Temple's inequality by Wick ordering in two dimensions

(a) A particle in two dimensions has H = −∇² + V with V = x⁴/10 + x²y²/2 + y⁴/2 + y² (ħ²/2m = 1). E₀ is its lowest energy. Enclose E₀ from the mean and variance of H in a Gaussian.
(b) As in (a), with V = x⁴/10 + x²y²/2 + y⁴/2 + x² + y².
(c) As in (a), with V = x⁴/10 + x²y²/2 + y⁴/2 + 4x² + y².

Bounds are rounded outwards (lower ones down, upper ones up), and energy variances are rounded up. Gaps and percentages come from the rounded numbers as printed.

(a) The ground state is unchanged by every reversal of coordinates that keeps V; let E₁ be the next such level. With V₀ = 9x²/16 + 9y²/4,
  V − V₀ = (1/10)(x² + 2y² − 45/16)² + (1/10)(y² − 5/8)² + x²y²/10 − 425/512
V₀'s first such excited state is the one that grows as x² times its Gaussian, at 3/4 + 3/2 + 3/2 + 3/2 = 21/4, so E₁ ≥ 21/4 − 425/512 > 22/5 = ρ. If E₁ ≥ ρ, then (H − E₀)(H − ρ) ≥ 0, so a state of mean energy η < ρ and variance σ² gives Temple's bounds η − σ²/(ρ − η) ≤ E₀ ≤ η.

If a Gaussian φ² gives x the variance α, the Wick powers :x²: = x² − α, :x³: = x³ − 3αx and :x⁴: = x⁴ − 6αx² + 3α² are orthogonal, with ⟨(:xⁿ:)²⟩ = n!αⁿ. Mixed powers are their products. In them, the constant term of Hφ/φ is η and the rest gives σ².

Take φ = e^(−x²/2 − y²), with variances (1/2, 1/4). Then
  Hφ/φ = x⁴/10 + x²y²/2 + y⁴/2 − x² − 3y² + 3
    = (1/10):x⁴: + (1/2):x²y²: + (1/2):y⁴: − (23/40):x²: − 2:y²: + 317/160
  σ² = (1/10)²(3/2) + (1/2)²(1/16) + (1/2)²(3/32) + (23/40)²(1/2) + 2²(1/8) ≤ 0.72
with 69% of that from :y²:. So η = 317/160 and E₀ ≥ 317/160 − 0.72/(22/5 − 317/160) = 11583/6880 > 1.683.

Take φ = e^(−3x²/8 − 3y²/4), with variances (2/3, 1/3). Then
  Hφ/φ = x⁴/10 + x²y²/2 + y⁴/2 − 9x²/16 − 5y²/4 + 9/4
    = (1/10):x⁴: + (1/2):x²y²: + (1/2):y⁴: + (1/240):x²: + (1/12):y²: + 673/360
  σ² = (1/10)²(128/27) + (1/2)²(16/81) + (1/2)²(8/27) + (1/240)²(8/9) + (1/12)²(2/9) ≤ 0.173
with 43% of that from :y⁴:. So η = 673/360 and E₀ ≥ 673/360 − 0.173/(22/5 − 673/360) > 1.801.

So 1.801 ≤ E₀ ≤ 1.870, a gap of 3.7% of the zero-point energy. Numerically (uncertified) E₀ ≈ 1.8548. On the same scale the lower bounds 1.683 and 1.801 miss it by 9.3% and 2.9%, and the upper bounds 1.982 and 1.870 by 6.9% and 0.82%.

(b) With V₀ = 16x²/9 + 25y²/9,
  V − V₀ = (1/10)(x² + 3y²/2 − 35/9)² + (11/40)(y² − 10/9)² + x²y²/5 − 50/27
V₀'s first such excited state is the one that grows as x² times its Gaussian, at 4/3 + 5/3 + 8/3 + 8/3 = 25/3, so E₁ ≥ 25/3 − 50/27 > 32/5 = ρ.

Take φ = e^(−x²/2 − 3y²/4), with variances (1/2, 1/3). Then
  Hφ/φ = x⁴/10 + x²y²/2 + y⁴/2 − 5y²/4 + 5/2
    = (1/10):x⁴: + (1/2):x²y²: + (1/2):y⁴: + (7/15):x²: + 289/120
  σ² = (1/10)²(3/2) + (1/2)²(1/9) + (1/2)²(8/27) + (7/15)²(1/2) ≤ 0.226
with 48% of that from :x²:. So η = 289/120 and E₀ ≥ 289/120 − 0.226/(32/5 − 289/120) > 2.3517.

Take φ = e^(−5x²/8 − 3y²/4), with variances (2/5, 1/3). Then
  Hφ/φ = x⁴/10 + x²y²/2 + y⁴/2 − 9x²/16 − 5y²/4 + 11/4
    = (1/10):x⁴: + (1/2):x²y²: + (1/2):y⁴: − (187/1200):x²: − (1/20):y²: + 7169/3000
  σ² = (1/10)²(384/625) + (1/2)²(16/225) + (1/2)²(8/27) + (187/1200)²(8/25) + (1/20)²(2/9) ≤ 0.107
with 69% of that from :y⁴:. So η = 7169/3000 and E₀ ≥ 7169/3000 − 0.107/(32/5 − 7169/3000) > 2.3629.

So 2.3629 ≤ E₀ ≤ 2.3897, a gap of 1.1% of the zero-point energy. Numerically (uncertified) E₀ ≈ 2.38076. On the same scale the lower bounds 2.3517 and 2.3629 miss it by 1.2% and 0.75%, and the upper bounds 2.4084 and 2.3897 by 1.2% and 0.38%.

(c) With V₀ = 4x² + 9y²/4,
  V − V₀ = x⁴/10 + (1/2)(y² − 5/4)² + x²y²/2 − 25/32
V₀'s first such excited state is the one that grows as y² times its Gaussian, at 2 + 3/2 + 3 + 3 = 19/2, so E₁ ≥ 19/2 − 25/32 > 87/10 = ρ.

Take φ = e^(−x² − 3y²/4), with variances (1/4, 1/3). Then
  Hφ/φ = x⁴/10 + x²y²/2 + y⁴/2 − 5y²/4 + 7/2
    = (1/10):x⁴: + (1/2):x²y²: + (1/2):y⁴: + (19/60):x²: − (1/8):y²: + 1589/480
  σ² = (1/10)²(3/32) + (1/2)²(1/36) + (1/2)²(8/27) + (19/60)²(1/8) + (1/8)²(2/9) ≤ 0.098
with 76% of that from :y⁴:. So η = 1589/480 and E₀ ≥ 1589/480 − 0.098/(87/10 − 1589/480) > 3.2922.

So 3.2922 ≤ E₀ ≤ 3.3105, a gap of 0.55% of the zero-point energy. Numerically (uncertified) E₀ ≈ 3.30239. On the same scale the lower bound misses it by 0.31%, and the upper by 0.25%.